Building the Kantorovich potential of five electrons on 9 sites of a square lattice

A finite lattice model has five electrons, at most one per site. The sites are A (1,0), B (2,0), C (1,1), D (2,1), E (0,2), F (1,2), G (2,2), H (1,3), J (1,4):

    A B
    C D
  E F G
    H
    J

The softened Coulomb pair energy 200/√(r² + 2) is rounded to w = 115, 100, 82, 76, 63, 60, 58, 47, 46 at squared distances r² = 1, 2, 4, 5, 8, 9, 10, 16, 17. The mean occupations are ρ = A 0.25, B 0.45, C 0.25, D 0.8, E 0.25, F 0.5, G 0.85, H 0.8, J 0.85. A plan is a mixture of configurations (lists of occupied sites) with these means, and V is the least mean repulsion of any plan. No quantum state with these occupations has less.

The pair energies are
    B   C   D   E   F   G   H   J
A 115 115 100  76  82  76  60  47
B     100 115  63  76  82  58  46
C         115 100 115 100  82  60
D              76 100 115  76  58
E                 115  82 100  76
F                     115 115  82
G                         100  76
H                             115

Given any potential u on the sites, call a configuration's repulsion minus its sum of u its net energy. If c is the lowest of the 126 net energies, averaging gives V ≥ c + Σ u_i ρ_i. Start from the potential of ρ less the one unit of charge nearest the site (its own first), rounded: u = A 288, B 291, C 364, D 359, E 322, F 394, G 378, H 365, J 293. The lowest is BCGHJ, with c = 819 − 291 − 364 − 378 − 365 − 293 = −872, so V ≥ −872 + 1721 = 849.

If every lowest configuration has at most k electrons in a set S, but ρ(S) > k, raising u on S by δ gains δ(ρ(S) − k), until a fuller configuration ties. Each step scans many sets for an S with a large gain. It lists the configurations that are lowest, then one that ties with them soonest and its present net energy. A site written twice counts double, and is raised by 2δ.
1. S = DEFGH has ρ = 3.2 but gets 2 from BCGHJ. BEFGJ has 3 there, at 813 − 291 − 322 − 394 − 378 − 293 = −865, so δ = 7. Now u = (288, 291, 364, 366, 329, 401, 385, 372, 293), c = −886, V ≥ 857.4.
2. S = DEGH has ρ = 2.7 but gets 2 from BCGHJ, BEFGJ. CDGHJ has 3 there, at 897 − 364 − 366 − 385 − 372 − 293 = −883, so δ = 3. Now u = (288, 291, 364, 369, 332, 401, 388, 375, 293), c = −892, V ≥ 859.5.
3. S = BDFGH has ρ = 3.4 but gets 3 from BCGHJ, BEFGJ, CDGHJ. BDEGH has 4 there, at 867 − 291 − 369 − 332 − 388 − 375 = −888, so δ = 4. Now u = (288, 295, 364, 373, 332, 405, 392, 379, 293), c = −904, V ≥ 861.1.
4. S = FGH has ρ = 2.15 but gets 2 from BCGHJ, BDEGH, BDFHJ, BEFGJ, CDGHJ. BFGHJ has 3 there, at 865 − 295 − 405 − 392 − 379 − 293 = −899, so δ = 5. Now u = (288, 295, 364, 373, 332, 410, 397, 384, 293), c = −914, V ≥ 861.85.
5. S = ABDGJ has ρ = 3.2 but gets 3 from BCGHJ, BDEGH, BDFHJ, BEFGJ, BFGHJ, CDGHJ. ADGHJ has 4 there, at 823 − 288 − 373 − 397 − 384 − 293 = −912, so δ = 2. Now u = (290, 297, 364, 375, 332, 410, 399, 384, 295), c = −920, V ≥ 862.25.
6. S = DEFGHJ has ρ = 4.05 but gets at most 4 from ADGHJ, BCGHJ, BDEGH, BDFHJ, BEFGJ, BFGHJ, CDGHJ. DEFGJ has 5 there, at 895 − 375 − 332 − 410 − 399 − 295 = −916, so δ = 4. Now u = (290, 297, 364, 379, 336, 414, 403, 388, 299), c = −936, V ≥ 862.45.
7. S = ABCDFG has ρ = 3.1 but gets 3 from ADGHJ, BDEGH, BDFHJ, BEFGJ, BFGHJ, CDGHJ, DEFGJ. ADFGH has 4 there, at 939 − 290 − 379 − 414 − 403 − 388 = −935, so δ = 1. Now u = (291, 298, 365, 380, 336, 415, 404, 388, 299), c = −939, V ≥ 862.55.
8. S = ABBCDDFGGJ has ρ = 6.05 but gets 6 from ADFGH, ADGHJ, BDEGH, BDFHJ, BEFGJ, BFGHJ, CDGHJ, DEFGJ. ADFGJ has 7 there, at 851 − 291 − 380 − 415 − 404 − 299 = −938, so δ = 1. Now u = (292, 300, 366, 382, 336, 416, 406, 388, 300), c = −945, V ≥ 862.6.

The lowest configurations can now be mixed into ρ, and such a plan attains the bound:
probability | configuration | repulsion | sum of u
0.25 | CDGHJ | 115 + 100 + 82 + 60 + 115 + 76 + 58 + 100 + 76 + 115 = 897 | 1842
0.15 | ADGHJ | 100 + 76 + 60 + 47 + 115 + 76 + 58 + 100 + 76 + 115 = 823 | 1768
0.15 | BDFHJ | 115 + 76 + 58 + 46 + 100 + 76 + 58 + 115 + 82 + 115 = 841 | 1786
0.1 | BDEGH | 115 + 63 + 82 + 58 + 76 + 115 + 76 + 82 + 100 + 100 = 867 | 1812
0.1 | BEFGJ | 63 + 76 + 82 + 46 + 115 + 82 + 76 + 115 + 82 + 76 = 813 | 1758
0.1 | BFGHJ | 76 + 82 + 58 + 46 + 115 + 115 + 82 + 100 + 76 + 115 = 865 | 1810
0.05 | ADFGH | 100 + 82 + 76 + 60 + 100 + 115 + 76 + 115 + 115 + 100 = 939 | 1884
0.05 | ADFGJ | 100 + 82 + 76 + 47 + 100 + 115 + 58 + 115 + 82 + 76 = 851 | 1796
0.05 | DEFGJ | 76 + 100 + 115 + 58 + 115 + 82 + 76 + 115 + 82 + 76 = 895 | 1840
Hence V = 0.25·897 + 0.15·823 + 0.15·841 + 0.1·867 + 0.1·813 + 0.1·865 + 0.05·939 + 0.05·851 + 0.05·895 = 862.6, which is 91.63 below the mean field, Σ_{i<j} w_ij ρ_i ρ_j = 954.23. Relative to that 91.63, the gap was 15% initially, 3.4% after step 2, 0.82% after step 4, 0.16% after step 6 and 0.055% after step 7.